Temple's inequality by Wick ordering in two dimensions

(a) A particle in two dimensions has H = −∇² + V with V = x⁴/4 + y⁴/5 + x² + xy/5 (ħ²/2m = 1). E₀ is its lowest energy. Enclose E₀ from the mean and variance of H in a Gaussian.
(b) As in (a), with V = x⁴/4 + y⁴/5 + x² + xy/5 + 4y².

Bounds are rounded outwards (lower ones down, upper ones up), and energy variances are rounded up. Gaps and percentages come from the rounded numbers as printed.

(a) The ground state is unchanged by every reversal of coordinates that keeps V; let E₁ be the next such level. With V₀ = x² + y²,
  V − V₀ = (1/4)(x² − 2y²/5)² + (4/25)(y² − 25/8)² + (1/5)(xy + 1/2)² − 129/80
V₀'s first such excited state is the one that grows as x² times its Gaussian, at 1 + 1 + 2 + 2 = 6, so E₁ ≥ 6 − 129/80 > 43/10 = ρ. If E₁ ≥ ρ, then (H − E₀)(H − ρ) ≥ 0, so a state of mean energy η < ρ and variance σ² gives Temple's bounds η − σ²/(ρ − η) ≤ E₀ ≤ η.

If a Gaussian φ² gives x the variance α, the Wick powers :x²: = x² − α, :x³: = x³ − 3αx and :x⁴: = x⁴ − 6αx² + 3α² are orthogonal, with ⟨(:xⁿ:)²⟩ = n!αⁿ. Mixed powers are their products. In them, the constant term of Hφ/φ is η and the rest gives σ².

Take φ = e^(−x²/2 − y²/2), with variances (1/2, 1/2). Then
  Hφ/φ = x⁴/4 + y⁴/5 + xy/5 − y² + 2
    = (1/4):x⁴: + (1/5):y⁴: + (3/4):x²: + (1/5):xy: − (2/5):y²: + 147/80
  σ² = (1/4)²(3/2) + (1/5)²(3/2) + (3/4)²(1/2) + (1/5)²(1/4) + (2/5)²(1/2) ≤ 0.525
with 54% of that from :x²:. So η = 147/80 and E₀ ≥ 147/80 − 0.525/(43/10 − 147/80) = 25599/15760 > 1.624.

Take φ = e^(−3x²/5 − 9y²/20), with variances (5/12, 5/9). Then
  Hφ/φ = x⁴/4 + y⁴/5 − 11x²/25 + xy/5 − 81y²/100 + 21/10
    = (1/4):x⁴: + (1/5):y⁴: + (37/200):x²: + (1/5):xy: − (43/300):y²: + 15397/8640
  σ² = (1/4)²(625/864) + (1/5)²(5000/2187) + (37/200)²(25/72) + (1/5)²(25/108) + (43/300)²(50/81) ≤ 0.171
with 53% of that from :y⁴:. So η = 15397/8640 and E₀ ≥ 15397/8640 − 0.171/(43/10 − 15397/8640) > 1.714.

So 1.714 ≤ E₀ ≤ 1.783, a gap of 3.9% of the zero-point energy (1.76). Numerically (uncertified) E₀ ≈ 1.7596. On the same scale the lower bounds 1.624 and 1.714 miss it by 7.7% and 2.6%, and the upper bounds 1.838 and 1.783 by 4.5% and 1.3%.

(b) With V₀ = 9x²/4 + 4y²,
  V − V₀ = (1/4)(x² − 2y²/5 − 5/2)² + (4/25)(y² − 25/16)² + (1/5)(xy + 1/2)² − 641/320
V₀'s first such excited state is the one that grows as x² times its Gaussian, at 3/2 + 2 + 3 + 3 = 19/2, so E₁ ≥ 19/2 − 641/320 > 37/5 = ρ.

Take φ = e^(−3x²/4 − y²), with variances (1/3, 1/4). Then
  Hφ/φ = x⁴/4 + y⁴/5 − 5x²/4 + xy/5 + 7/2
    = (1/4):x⁴: + (1/5):y⁴: − (3/4):x²: + (1/5):xy: + (3/10):y²: + 769/240
  σ² = (1/4)²(8/27) + (1/5)²(3/32) + (3/4)²(2/9) + (1/5)²(1/12) + (3/10)²(1/8) ≤ 0.162
with 77% of that from :x²:. So η = 769/240 and E₀ ≥ 769/240 − 0.162/(37/5 − 769/240) > 3.1655.

Take φ = e^(−5x²/8 − 25y²/24), with variances (2/5, 6/25). Then
  Hφ/φ = x⁴/4 + y⁴/5 − 9x²/16 + xy/5 − 49y²/144 + 10/3
    = (1/4):x⁴: + (1/5):y⁴: + (3/80):x²: + (1/5):xy: − (941/18000):y²: + 29824/9375
  σ² = (1/4)²(384/625) + (1/5)²(31104/390625) + (3/80)²(8/25) + (1/5)²(12/125) + (941/18000)²(72/625) ≤ 0.0462
with 83% of that from :x⁴:. So η = 29824/9375 and E₀ ≥ 29824/9375 − 0.0462/(37/5 − 29824/9375) > 3.1702.

So 3.1702 ≤ E₀ ≤ 3.1813, a gap of 0.35% of the zero-point energy. Numerically (uncertified) E₀ ≈ 3.17732. On the same scale the lower bounds 3.1655 and 3.1702 miss it by 0.37% and 0.22%, and the upper bounds 3.2042 and 3.1813 by 0.85% and 0.13%.